Two bosons and an impurity in a one-dimensional trap

Two identical bosons A of mass 4 and an atom B of mass 1 move on a continuous line, each in a harmonic trap with ħ = ω = 1. Pairs repel by gδ(x − x′), with g(AA) = 1 and g(AB) = 2. E is the lowest level of even parity of the internal motion, without the centre of mass's ½.

Bounds are rounded outwards (lower ones down, upper ones up). Gaps come from the printed numbers.

In mass-scaled coordinates this is a plane oscillator, where a pair of reduced mass μ makes a δ line of strength γ = g√μ: 1√2 = 1.4142 for AA and 2√(4/5) = 1.7889 for AB. Each ordering fills a wedge of angle φ, with cos²φ = 2 × (4/5)/4² = 1/10 (71.57°) for AAB and cos²φ = (4/5) × (4/5)/1² = 16/25 (36.87°) for ABA. Free levels are 1, 3, 3, 5, 5, 5, 7, 7, …, and hard cores on all three pairs give 1 + 180°/71.57° in AAB, so 1 ≤ E ≤ 3.516.

In the free state with (0, 0) quanta along and across AA, √π V = 1.4142 + 2 × 1.7889 ≈ 4.992, so first order estimates 1 + 4.992/√π = 3.816, beyond even the hard-core value.

Weinstein weakens each line by letting it act on only n Hermite modes. With G their free resolvent, each negative eigenvalue of 1/γ + G(ε) is a level lifted above ε. Take ε = 2.16 and the mode exp(−x²/2), which leaves 1.66 for the motion across. On one line G = Γ(−0.58)/2Γ(−0.08) = 0.1382. Between lines √π G = Σⱼ C(2j, j) 4⁻ʲ cos²ʲφ/(2j + 1 − ε):
AA and AB: −1/1.16 + (1/20)/0.84 + (3/800)/2.84 + (1/3200)/4.84 + 2.73×10⁻⁵/6.84 + …, so the whole series gives G = −0.4520
AB and the other AB: −1/1.16 + (8/25)/0.84 + (96/625)/2.84 + (256/3125)/4.84 + 0.0459/6.84 + …, so G = −0.2242.
On AA and the normalized sum of the AB modes (whose coupling to AA gains √2), 1/γ + G = [[0.7071 + 0.1382, −0.6392], [−0.6392, 0.5590 + 0.1382 − 0.2242]], with eigenvalues −0.0066 and 1.32. Of one free level under 2.16, none can stay, so E ≥ 2.16. At 2.21, [[0.889, −0.608], [−0.608, 0.551]] lifts zero of one, too few.

Rayleigh–Ritz with polynomials in each wedge's polar coordinates gives upper bounds. Gaps are relative to the shift from 1, about 1.43.
n | trial functions | lower | upper | gap | time
1 | 6 | 2.16 | 2.48 | 22% | 70 ms
2 | 15 | 2.402 | 2.432 | 2.1% | 80 ms
4 | 45 | 2.4257 | 2.4311 | 0.38% | 0.10 s
8 | 91 | 2.4297 | 2.4311 | 0.098% | 0.14 s
16 | 191 | 2.43065 | 2.43106 | 0.029% | 0.27 s
32 | 305 | 2.43093 | 2.43106 | 0.0091% | 0.66 s
So 2.43093 ≤ E ≤ 2.43106. Eight modes give 1.892 without AA (whose trial ⟨V⟩ is 0.315) and 1.487 without AB (whose trial ⟨V⟩ is 0.364).

The same methods enclose the other low levels of this symmetry.
level | free | bounds (lower at n = 8) | all cores hard
second | 3 | [4.13530, 4.13597] | 3 + 180°/71.57° ≈ 5.515 in AAB
third | 3 | [4.2961, 4.2993] | 1 + 180°/36.87° ≈ 5.882 in ABA
fourth | 5 | [5.396489, 5.396530] | 1 + 360°/71.57° ≈ 6.030 in AAB
fifth | 5 | [6.0282, 6.0301] | 5 + 180°/71.57° ≈ 7.515 in AAB
sixth | 5 | [6.2010, 6.2063] | 3 + 180°/36.87° ≈ 7.882 in ABA

Scaling all couplings:
g(AA), g(AB) | lower at n = 16 | upper
0.1, 0.2 | 1.2591371 | 1.2591444
0.5, 1 | 1.96272 | 1.96295
2, 4 | 2.85947 | 2.85984
10, 20 | 3.367877 | 3.367960